An electron in a fourfold-symmetric island with 9 facets

In nm, the crystal is cut out by z ≥ 0, x + 2z ≤ 5 and x + y + 3z ≤ 7, with their images under x → −x, y → −y and x ↔ y. Bound the lowest eigenvalue λ of the continuum −∇² with hard walls, and the confinement energy 38.1λ/m meV for an effective mass of m = 0.25 electron masses.

Bounds are rounded outwards (lower ones down, upper ones up). Gaps, percentages and energies in meV come from the printed bounds.

facet | copies | corners | area | distance from (0, 0, 1) | copies×area/distance
z = 0 | 1 | (−5, −2, 0), (−2, −5, 0), (2, −5, 0), (5, −2, 0), (5, 2, 0), (2, 5, 0), (−2, 5, 0), (−5, 2, 0) | 82 | 1 | 82
x + 2z = 5 | 4 | (5, −2, 0), (5, 2, 0), (1, 0, 2) | 4√5 | 3√5/5 | 80/3
x + y + 3z = 7 | 4 | (0, 1, 2), (0, 0, 7/3), (1, 0, 2), (5, 2, 0), (2, 5, 0) | 25√11/6 | 4√11/11 | 275/6

The volume is 82/3 + 16 + 200/9 = 590/9, and a ball of that volume has a lower level (Faber–Krahn), so λ ≥ 1.577. A trial state that is constant on scaled copies of the surface gives λ ≤ π²Σ(area/distance)/(3×volume) ≈ π²×154.50/(3×65.556), at most 7.754.

The section at height z has the area S = 82 − 68z + 14z² for 0 ≤ z ≤ 2 and 98 − 84z + 18z² for 2 ≤ z ≤ 7/3. By Faber–Krahn in the plane it costs at least V = (2.4048255…)²π/S, so the lowest level of −f″ + Vf is a lower bound. With each slab's least V, integrate −f″ + Vf = 2.89f downwards from f(7/3) = 0:

down to z | largest S | V ≥ | −f′/f
2.3 | 0.02000 | 908 | 39
2.2 | 0.3200 | 56.7 | 10.1
2.1 | 0.9800 | 18.5 | 5.91
2 | 2.000 | 9.08 | 4.13
1.9 | 3.340 | 5.43 | 3.11
1.8 | 4.960 | 3.66 | 2.43
1.7 | 6.860 | 2.64 | 1.93
1.6 | 9.040 | 2.00 | 1.55
1.5 | 11.50 | 1.57 | 1.22
1.4 | 14.24 | 1.27 | 0.944
1.3 | 17.26 | 1.05 | 0.693
1.2 | 20.56 | 0.883 | 0.459
1.1 | 24.14 | 0.752 | 0.233
1 | 28.00 | 0.648 | 0.0069
0.9 | 32.14 | 0.565 | −0.227
0.8 | 36.56 | 0.496 | −0.480
0.7 | 41.26 | 0.440 | −0.764
0.6 | 46.24 | 0.392 | −1.10
0.5 | 51.50 | 0.352 | −1.53
0.4 | 57.04 | 0.318 | −2.11
0.3 | 62.86 | 0.289 | −3.01
0.2 | 68.96 | 0.263 | −4.71
0.1 | 75.34 | 0.241 | −9.48
0 | 82.00 | 0.221 | −224

With no node, λ ≥ 2.89. Among states even under x → −x and y → −y, Liu's Crouzeix–Raviart bound (14052 faces) puts the first two levels above 3.23 and 5.32. Given the second, Lehmann–Goerisch turns each Ritz upper bound into a lower one, here with polynomials on 104 tetrahedra:

degree | functions | lower | upper | gap/upper | time
2 | 122 | 3.49 | 3.96 | 12% | 30 ms
3 | 428 | 3.780 | 3.832 | 1.4% | 70 ms
4 | 1036 | 3.8139 | 3.8184 | 0.12% | 0.2 s
6 | 3574 | 3.81688 | 3.81751 | 0.017% | 0.8 s

With 3.81688 ≤ λ ≤ 3.81751, the energy is 581.692 to 581.789 meV, of which Faber–Krahn proves 41% and the slices 76%. The lowest level that is odd under x → −x lies in [5.517, 5.535], by the same method, so it is 259.0 to 261.9 meV higher.